Consistent marginals for the spin-½ XX cross-coupled ladder

Each cell n ∈ ℤ has spins aₙ and bₙ of length ½ (ħ = 1), and

H = Σₙ [−(aˣₙaˣₙ₊₁ + aʸₙaʸₙ₊₁) − (bˣₙbˣₙ₊₁ + bʸₙbʸₙ₊₁) + 1.5 (aˣₙbˣₙ + aʸₙbʸₙ) + 2 (aˣₙbˣₙ₊₁ + aʸₙbʸₙ₊₁ + bˣₙaˣₙ₊₁ + bʸₙaʸₙ₊₁)].

Bound the ground-state energy per cell, e, by requiring a cluster's density matrix to look translation invariant.

Gaps and percentages come from the printed, rounded numbers, unless stated otherwise.

On the consecutive sites a₁, b₁, a₂, b₂, a₃ (written a₁…a₃), sharing each term equally among its copies gives

K = −(1/2) (aˣ₁aˣ₂ + aʸ₁aʸ₂ + aˣ₂aˣ₃ + aʸ₂aʸ₃) − (bˣ₁bˣ₂ + bʸ₁bʸ₂) + (3/4) (aˣ₁bˣ₁ + aʸ₁bʸ₁ + aˣ₂bˣ₂ + aʸ₂bʸ₂) + 2 (aˣ₁bˣ₂ + aʸ₁bʸ₂) + bˣ₁aˣ₂ + bʸ₁aʸ₂ + bˣ₂aˣ₃ + bʸ₂aʸ₃,

whose translates add up to H. The sectors of K begin at −2.31962 for total Sᶻ = ±½ (10 states), −1.644 for ±3/2 (5) and 0 for ±5/2 (1). So e ≥ −2.3197 (bounds are verified and rounded outwards). Averaged over translations, the true state has the same reduced density matrix (marginal) on a₁b₁a₂ and a₂b₂a₃, and minimizing ⟨K⟩ under that condition raises the bound to −2.2889. To see what matters, each row below requires one more operator to have the same mean on all its copies in the cluster. Each was picked for its gain and simplicity, from up to 13 tried at that step.

operator | copies' means in the previous optimal density matrix | e ≥ | part of the full gain so far | lost if only this row is dropped (from unrounded values)
bˣₙaˣₙ₊₁ + bʸₙaʸₙ₊₁ | −0.342, −0.274 | −2.3045 | 49% | 48%
bᶻₙaᶻₙ₊₁ | −0.062, −0.073 | −2.2960 | 77% | 27%
aᶻₙaᶻₙ₊₁ | −0.039, −0.076 | −2.2912 | 93% | 8%
aᶻₙbᶻₙ | −0.042, −0.036 | −2.2908 | 94% | 7%
aˣₙbˣₙ + aʸₙbʸₙ | −0.281, −0.285 | −2.2891 | 99% | 5%

The multipliers of these conditions add terms that cancel between translates. Rounded, they give the certificate

K′ = −0.5 (aˣ₁aˣ₂ + aʸ₁aʸ₂) − 0.5 (aˣ₂aˣ₃ + aʸ₂aʸ₃) − (bˣ₁bˣ₂ + bʸ₁bʸ₂) + 1.4 (aˣ₁bˣ₁ + aʸ₁bʸ₁) + 0.1 (aˣ₂bˣ₂ + aʸ₂bʸ₂) + 2 (aˣ₁bˣ₂ + aʸ₁bʸ₂) − 0.65 (bˣ₁aˣ₂ + bʸ₁aʸ₂) + 2.65 (bˣ₂aˣ₃ + bʸ₂aʸ₃) + 1.35 bᶻ₁aᶻ₂ − 1.35 bᶻ₂aᶻ₃ + 0.15 aᶻ₁aᶻ₂ − 0.15 aᶻ₂aᶻ₃ − 0.85 aᶻ₁bᶻ₁ + 0.85 aᶻ₂bᶻ₂.

The sectors of K′ begin at −2.2894 for total Sᶻ = ±½, −1.650 for ±3/2 and 0 for ±5/2. So e ≥ −2.2894. The last row's −2.2891 uses the multipliers before rounding, and the full −2.2889 uses all the conditions, in separate certificates.

Matrix-product states of bond dimension χ give e ≤ −2.038 (χ = 2), −2.088 (χ = 4), −2.095 (χ = 8) and −2.096 (χ = 16 to 32). The best product state found has −1.875, so the correlation energy is about 0.221. The table's three lower bounds impose no condition, equal means for the terms of H, and equal marginals. The gap from the third to −2.096 is given relative to the correlation energy.

best cluster tried of each length | states | no condition | terms of H | marginals | gap | time
a₁…b₂ | 16 | −2.593 | −2.593 | −2.593 | 225% | 0.02 s
a₁…a₃ | 32 | −2.3197 | −2.298 | −2.2889 | 87% | 0.03 s
a₁…b₃ | 64 | −2.300 | −2.267 | −2.264 | 76% | 0.04 s
a₁…a₄ | 128 | −2.222 | −2.203 | −2.190 | 43% | 0.09 s
a₁…b₄ | 256 | −2.234 | −2.191 | −2.190 | 43% | 0.2 s
a₁…a₅ | 512 | −2.189 | −2.162 | −2.155 | 27% | 2 s

Hence −2.155 ≤ e ≤ −2.096. The lower bound comes from the marginals on a₁…a₅, by a separate certificate that is not printed. On a₁…a₅, operators outside H close 11% of the gap left at −2.162.

uncertified mean | optimum on 5 spins | on 9 | trial state
aˣₙaˣₙ₊₁ + aʸₙaʸₙ₊₁ | 0.297 | 0.271 | 0.263
bˣₙbˣₙ₊₁ + bʸₙbʸₙ₊₁ | 0.280 | 0.270 | 0.263
aˣₙbˣₙ + aʸₙbʸₙ | −0.283 | −0.289 | −0.287
aˣₙbˣₙ₊₁ + aʸₙbʸₙ₊₁ | −0.330 | −0.296 | −0.285
bˣₙaˣₙ₊₁ + bʸₙaʸₙ₊₁ | −0.313 | −0.294 | −0.285
bᶻₙaᶻₙ₊₁ | −0.070 | −0.054 | −0.049
aᶻₙaᶻₙ₊₁ | −0.053 | −0.029 | −0.025
aᶻₙbᶻₙ | −0.037 | −0.043 | −0.040

The optimum has entropy 1.04 bits on a₁…a₃ but 1.52 on a₁b₁a₂, a drop that no translation-invariant state can have. On a₁…a₅ the drop is 0.63 bits.

With coefficient g on O = aˣₙbˣₙ₊₁ + aʸₙbʸₙ₊₁ + bˣₙaˣₙ₊₁ + bʸₙaʸₙ₊₁, equal marginals within a₁…b₄ and freshly optimized trial states with χ ≤ 16 give:

g | e ≥ | e ≤ | product state | gap | ⟨O⟩ at the optimum | in the trial state
0.5 | −1.327 | −1.277 | −1.125 | 33% | −0.535 | −0.506
1 | −1.603 | −1.539 | −1.375 | 39% | −0.567 | −0.538
2 | −2.190 | −2.096 | −1.875 | 43% | −0.602 | −0.571
3 | −2.803 | −2.676 | −2.375 | 42% | −0.623 | −0.588
4 | −3.434 | −3.269 | −2.875 | 42% | −0.638 | −0.598